He⁺ in a spherical cavity with a screening cloud: Temple and Lehmann bounds

In atomic units, H = −½∇² − 2/r + 0.375 − 0.0078125r² acts in the 3D continuum region r < 4, with ψ = 0 at r = 4. The terms after the first two are the potential of a uniform cloud of charge −1 that fills the ball. Enclose E, the second level with ℓ = 1. Levels are counted within that sector.

Bounds, including intermediate ones, are rounded outwards (lower ones down, upper ones up). Gaps and percentages come from the printed numbers.

If E < ρ ≤ E₃, the third level, then (H − E)(H − ρ) ≥ 0. That gives Temple's E ≥ ⟨H⟩ − variance/(ρ − ⟨H⟩) whenever ⟨H⟩ < ρ. The terms 0.375 − 0.0078125r² are at least 0.25. Removing the wall at r = 4 lowers every level, to the Coulomb level n = 1 + 3 = 4, so E₃ ≥ −2²/(2·4²) + 0.25 = 0.1250. A share 0.37 of the kinetic energy holds −2/r above its level n = 2, −0.5/0.37. The other 0.63 sees the empty cavity, whose third level exceeds 3.715, so E₃ ≥ 0.63·3.715 − 0.5/0.37 + 0.25 ≥ 1.239. The tangent 2/r ≤ (27/32)/r² + 32/27 turns the empty cavity's Bessel order 3/2 into 3/4. That function's third positive zero exceeds 9.801, so E₃ ≥ 9.801²/32 − 32/27 + 0.25 ≥ 2.066. Rounding down, take ρ = 2.

Put r = 4x and write the radial function as r f(x). On 0 < x < 1,
  Hf = [−x f″ − 4f′ − (16 − 12x + 4x³)f]/(32x).
The measure is x⁴ dx, and f needs f(1) = 0. The first three basis functions are
  f₁ = 1 − x,  Hf₁ = −(3/8)/x + 7/8 − (3/8)x − (1/8)x² + (1/8)x³
  f₂ = x − x²,  Hf₂ = −(1/8)/x − 3/16 + (7/8)x − (3/8)x² − (1/8)x³ + (1/8)x⁴
  f₃ = x² − x³,  Hf₃ = −5/16 + (1/16)x + (7/8)x² − (3/8)x³ − (1/8)x⁴ + (1/8)x⁵
i, j | ⟨fᵢ, fⱼ⟩ | ⟨fᵢ, Hfⱼ⟩ | ⟨Hfᵢ, Hfⱼ⟩
1, 1 | 1/105 | 1/1008 | 71/27720
1, 2 | 1/168 | 13/10080 | 1541/506880
2, 2 | 1/252 | 17/11088 | 88859/23063040
1, 3 | 1/252 | 137/110880 | 25139/7687680
2, 3 | 1/360 | 653/443520 | 200951/46126080
3, 3 | 1/495 | 839/576576 | 1231/240240

The 2×2 secular equation 2640ε² − 3560ε − 159 = 0 has roots −0.043274 and 1.3918 (rounded up), so E ≤ 1.3918. Lehmann's vector, which maximizes the Temple bound, is near
  f = 3f₁ − f₂ = 3 − 4x + x²,
  Hf = −1/x + 45/16 − 2x + ½x³ − (1/8)x⁴,
with ⟨H⟩ = 151/2992 ≈ 0.05047 and variance 0.1580. Subtracting 0.1580/1.950 ≈ 0.08103 gives E ≥ −0.0306.
The 3×3 secular equation ε³ − 4.63134ε² + 3.28420ε + 0.259065 ≈ 0 has roots −0.071551, 0.96993 and 3.7330 (rounded up), so E ≤ 0.96993. Lehmann's vector is near
  f = 12f₁ − 33f₂ + 19f₃ = 12 − 45x + 52x² − 19x³,
  Hf = −(3/8)/x + 43/4 − (515/16)x + (55/2)x² − (3/2)x³ − (13/2)x⁴ + (19/8)x⁵,
with ⟨H⟩ = 24157/24544 ≈ 0.9842 and variance 0.04701. Subtracting 0.04701/1.016 ≈ 0.0463 gives E ≥ 0.9379.

More polynomials close the gap, which is given relative to Δ = E₃ − E ≈ 1.70:
functions | Ritz upper | Temple with Ritz's vector | Lehmann lower | gap/Δ | seconds
2 | 1.4 | −2.7 | −0.1 | 0.88 | 0.002
3 | 0.970 | 0.849 | 0.940 | 0.018 | 0.004
4 | 0.9604 | 0.9568 | 0.9581 | 0.0014 | 0.007
5 | 0.96006 | 0.95940 | 0.95980 | 1.5e-4 | 0.006
7 | 0.960035633 | 0.960035547 | 0.960035596 | 2.2e-8 | 0.01

The lower bound that each floor gives, with three functions (the last is min Hψ/ψ for a polynomial with two nodes):
floor | ρ | Lehmann
free atom | 0.125 | no bound
shared kinetic energy | 1.239 | 0.8205
inverse-square tangent | 2.066 | 0.9429
local energy | 2.66 | 0.9575
At ρ = 2, raising the lower bound from 0.940 to 0.960035596 closes 67% of the 3-function gap.

Local-energy bounds on the lowest level at four values of ℓ:
ℓ | lower | upper
0 | −1.6308 | −1.6307
1 | −0.0754 | −0.0753
2 | 0.5110 | 0.5111
3 | 1.0691 | 1.0692
So E lies above the lowest levels of ℓ = 0, 1 and 2, and below every level of ℓ = 3.